The low levels of LiHe₂H⁷⁺ as an uneven chain

Nuclei 1–4, of charges 2, 2, 3, 1, are fixed on the z axis at 0, 0.5, 1.5 and 2.5. An electron in ℝ³, at distances r₁, …, r₄ from them, has H = −½Δ − 2/r₁ − 2/r₂ − 3/r₃ − 1/r₄ in atomic units. Which levels lie below −3.125, and in what order?

Bounds are rounded outwards (lower ones down, upper ones up). Gaps come from the printed bounds.

The point group is C∞v, and no two sites are equivalent. Sectors with axial angular momentum 0, 1, 2 are σ, π, δ; π is 2-fold. The second level of σ is called 2σ. One s orbital on each of the 4 sites spans 4×σ, and the 12 p orbitals span 4×σ and 4×π.

The table gives the distances Rᵢⱼ and, from their unrounded values, the potential of the other charges Zⱼ and ⟨H⟩ (rounded up) in each nucleus's own 1s orbital.
site | to 1 | to 2 | to 3 | to 4 | Σ Zⱼ/Rᵢⱼ | 1s energy
1 | 0 | 0.5 | 1.5 | 2.5 | 6.40 | −7.29
2 | 0.5 | 0 | 1 | 2 | 7.50 | −8.25
3 | 1.5 | 1 | 0 | 1 | 4.33 | −8.80
4 | 2.5 | 2 | 1 | 0 | 4.80 | −4.41

By Birman–Schwinger, the levels below −(2.5)²/2 are as many as the eigenvalues above 2.5 of Σ ZᵢPᵢₙ/n, where Zᵢ is site i's charge and Pᵢₙ projects on its shell n of Sturmians (hydrogen orbitals with exponent 2.5) in the inner product of −½Δ + 3.125. Past shell N, replacing 1/n by 0 can only lower that count, and by 1/(N+1) only raise it. The larger count is finite once 8/(N+1) < 2.5, from N = 3 on. Interval arithmetic gives these numbers of levels in each sector, and of states in all:
N | σ | π | others | states | time
2 | ≥2 | ≥0 | ≥0 | ≥2 | 20 ms
3 | 2–6 | 1–2 | 0 | 4–10 | 40 ms
4 | 4–5 | 1–2 | 0 | 6–9 | 40 ms
6 | 5 | 2 | 0 | 9 | 60 ms
Once angular momentum 3 has no level, the centrifugal term empties all higher ones. So exactly 9 states, not counting spin, lie below −3.125.

Moving the exponent from 2.5 until a count changes encloses each level E.
level | N=4 (0.2 s) | N=8 (0.4 s) | N=20 (6.0 s) | functions | last gap/(−E)
1σ | [−9.64, −8.76] | [−9.39, −9.26] | [−9.352, −9.340] | 840 | 0.1%
2σ | [−8.52, −7.10] | [−8.12, −7.91] | [−8.052, −8.036] | 840 | 0.2%
3σ | [−5.10, −3.89] | [−4.75, −4.62] | [−4.7098, −4.7026] | 840 | 0.2%
4σ | [−4.38, −3.29] | [−3.94, −3.74] | [−3.870, −3.852] | 840 | 0.5%
5σ | [−3.92, −2.80] | [−3.68, −3.56] | [−3.6398, −3.6339] | 840 | 0.2%
1π | [−4.75, −4.41] | [−4.686, −4.666] | [−4.68191, −4.68145] | 760 | 0.01%
2π | [−3.55, −2.84] | [−3.399, −3.360] | [−3.39028, −3.38943] | 760 | 0.03%
Of 10 pairs of levels in different sectors, these columns order 7, 9 and 10. N = 20 proves 1σ < 2σ < 3σ < 1π < 4σ < 5σ < 2π.

The first excitation, to 2σ, costs between 1.28 and 1.32.

With all lengths times 0.5, N = 20 gives 1σ in [−13.9119, −13.9076], 2σ in [−9.3439, −9.3368], 3σ in [−5.2943, −5.2913], 1π in [−6.08766, −6.08743], 4σ in [−4.1136, −4.1099], 5σ in [−3.7508, −3.7464] and 2π in [−3.60765, −3.60741]. So on the way 3σ crosses 1π.